Ground-state bootstrap of coupled anharmonic modes

On the whole of ℝ⁴, with ħ = 1, H = ½(p_x² + p_y² + p_z² + p_w²) + V and
  V = 2x² + 0.25x⁴ + 2y² + y⁴ + 2z² + 2w² + w⁴ − 0.1xzw − 0.1xy³.
Bound the ground energy E₀ on both sides.

Bounds, including derived ones, are rounded outwards (lower ones down, upper ones up). Widths, growth factors and percentages come from the printed numbers, and keep two significant digits.

The ground state is invariant under (z, w) → (−z, −w) and (x, y, w) → (−x, −y, −w). The partial derivatives of V are
  V_x = x³ − 0.1y³ − 0.1zw + 4x
  V_y = −0.3xy² + 4y³ + 4y
  V_z = −0.1xw + 4z
  V_w = 4w³ − 0.1xz + 4w
Stationarity, ⟨[H, O]⟩ = 0, gives
  O = xp_x: ⟨p_x²⟩ = ⟨x⁴⟩ − 0.1⟨xy³⟩ − 0.1⟨xzw⟩ + 4⟨x²⟩
  O = yp_y: ⟨p_y²⟩ = −0.3⟨xy³⟩ + 4⟨y⁴⟩ + 4⟨y²⟩
  O = zp_z: ⟨p_z²⟩ = −0.1⟨xzw⟩ + 4⟨z²⟩
  O = wp_w: ⟨p_w²⟩ = 4⟨w⁴⟩ − 0.1⟨xzw⟩ + 4⟨w²⟩
  O = xp_y − yp_x: −⟨x³y⟩ − 0.3⟨x²y²⟩ + 4⟨xy³⟩ + 0.1⟨y⁴⟩ + 0.1⟨yzw⟩ = 0
So E₀ = ⟨ε⟩, with ε = 0.75x⁴ − 0.3xy³ + 3y⁴ + 3w⁴ − 0.25xzw + 4x² + 4y² + 4z² + 4w².

Every state has ⟨O†O⟩ ≥ 0, and the ground state also has ⟨O†[H, O]⟩ ≥ 0, as O cannot lower its energy. For O = ∂_x + W, with a polynomial W, these are ⟨P⟩ ≥ 0 and ⟨N⟩ ≥ 0, where
  P = xV_x + W² − W_x, N = ½V_xx − 2WV_x + 0.5|∇W|², and likewise in the other variables.

From below:
  O = ∂_x + 2.1x − 0.01y: P₁ = x⁴ − 0.1xy³ − 0.1xzw + 8.41x² − 0.042xy + 0.0001y² − 2.1
  O = ∂_y − 0.01x + 2.2y: P₂ = −0.3xy³ + 4y⁴ + 0.0001x² − 0.044xy + 8.84y² − 2.2
  O = ∂_z + 2z − 0.05xw: P₃ = 0.0025x²w² − 0.3xzw + 8z² − 2
  O = ∂_w + 2.2w: P₄ = 4w⁴ − 0.1xzw + 8.84w² − 2.2
  ε − 0.5P₁ − 0.5P₂ − 0.5P₃ − 0.5P₄ = 0.25x⁴ − 0.00125x²w² − 0.1xy³ + y⁴ + w⁴ − 0.20505x² + 0.043xy − 0.42005y² − 0.42w² + 4.25
This equals 4.11 + vᵀGv, where the positive pivots of G's Gaussian elimination show that it is a sum of squares:
  v = (w², y², xy, x², 1), G = [1, 0, 0, −0.000625, −0.21; 0, 1, −0.05, −0.02, −0.210025; 0, −0.05, 0.04, 0, 0.0215; −0.000625, −0.02, 0, 0.25, −0.102525; −0.21, −0.210025, 0.0215, −0.102525, 0.14], pivots ≈ 1.0, 1.0, 0.038, 0.25, 0.0031
Hence E₀ ≥ 4.11.

From above:
  O = ∂_x + 2.2x: N₅ = −4.4x⁴ + 0.44xy³ + 0.44xzw − 16.1x² + 4.42
  O = ∂_y + 2.7y: N₆ = 1.62xy³ − 21.6y⁴ − 0.3xy − 15.6y² + 5.645
  O = ∂_z + 2z: N₇ = 0.4xzw − 16z² + 4
  O = ∂_w + 2.7w: N₈ = −21.6w⁴ + 0.54xzw − 15.6w² + 5.645
  −ε − 0.241N₅ − 0.206N₆ − 0.251N₇ − 0.207N₈ = 0.3104x⁴ − 0.13976xy³ + 1.4496y⁴ + 1.4712w⁴ − 0.06822xzw − 0.1199x² + 0.0618xy − 0.7864y² + 0.016z² − 0.7708w² − 4.400605
This equals −4.64 + Σ vᵀGv:
  v = (w², y², xy, x², 1), G = [1.4712, 0, 0, −0.0425, −0.3854; 0, 1.4496, −0.06988, −0.03, −0.3932; 0, −0.06988, 0.06, 0, 0.0309; −0.0425, −0.03, 0, 0.3104, −0.05995; −0.3854, −0.3932, 0.0309, −0.05995, 0.239395], pivots ≈ 1.5, 1.4, 0.057, 0.31, 0.0091
  v = (z, xw), G = [0.016, −0.03411; −0.03411, 0.085], pivots ≈ 0.016, 0.012
Hence E₀ ≤ 4.64.

Give weight 1 to x, y and w and weight 2 to z and each momentum. Both conditions, for all O up to a total weight, and stationarity, for products of two such O, form a semidefinite program in the moments. Its least and greatest ⟨H⟩ bound E₀, and its duals are checked exactly. The width between the bounds is relative to the zero-point energy, E₀ − min V ≈ 4.33.

constraints | free moments | lower | upper | width | seconds
⟨V⟩ with position moments only | 16 | −0.0001 | none | — | 0.03
weight 2, without ⟨O†[H, O]⟩ ≥ 0 | 15 | 4.12 | none | — | 0.05
weight 2 (15 operators) | 15 | 4.12 | 4.62 | 0.12 | 0.08
weight 3 (40 operators) | 58 | 4.32594 | 4.3359 | 0.0023 | 0.4
weight 4 (100 operators) | 145 | 4.3264430 | 4.326498 | 1.3×10⁻⁵ | 5
weight 5 (216 operators) | 364 | 4.32644410 | 4.32644412 | 4.6×10⁻⁹ | 120

Trial states give E₀ ≤ 4.326502 (Hartree product) and E₀ ≤ 4.32644412 (15 oscillator states a variable). The bootstrap's upper bound passes the first at weight 4.

With constraints left out at weight 3, each bound's distance from the opposite end of the best interval, [4.32644410, 4.32644412], grows by the factor in brackets:

restriction | lower | upper
⟨O†O⟩ only without momenta | 1.89 (×4800) | 4.62 (×31)
⟨O†[H, O]⟩ ≥ 0 only to weight 2, stationarity kept | 4.12 (×410) | 4.62 (×31)
⟨O†O⟩ only to weight 2 | 4.12 (×410) | 4.62 (×31)
no O of weight 3 acts on y | 4.239 (×170) | 4.46 (×14)
no O of weight 3 acts on w | 4.239 (×170) | 4.46 (×14)

The same constraints bound other means. The further columns are uncertified.

mean of | certified at weight 3 | a loose optimum at weight 2, without ⟨O†[H, O]⟩ ≥ 0 | Hartree product state
x² | [0.23083, 0.23129] | 0.24 | 0.23
y² | [0.1980, 0.2002] | 0.23 | 0.20
z² | [0.25000, 0.25001] | 0.25 | 0.25
w² | [0.1980, 0.2002] | 0.23 | 0.20
xy | [0.00093, 0.00133] | 0.00058 | 0 within 10⁻⁴
z²w² | [0.0491, 0.0503] | not fixed | 0.050
y²w² | [0.0392, 0.0428] | 0.051 | 0.040
x⁴ | [0.1568, 0.1599] | 0.059 | 0.16
p_x² | [1.0818, 1.0831] | 1.03 | 1.08

The covariance of x and y is in [0.00093, 0.00133], so they are correlated. O = z + 0.01xw has zero mean, ⟨O[H, O]⟩ ≤ 0.5001 and ⟨O²⟩ ≥ 0.25, so E₁ − E₀ ≤ 2.001 (diagonalization gives 2.000). A Gaussian with variances 0.23, 0.2, 0.25 and 0.2 gives E₀ ≤ 4.33316, above the best upper bound by 0.16% of the zero-point energy.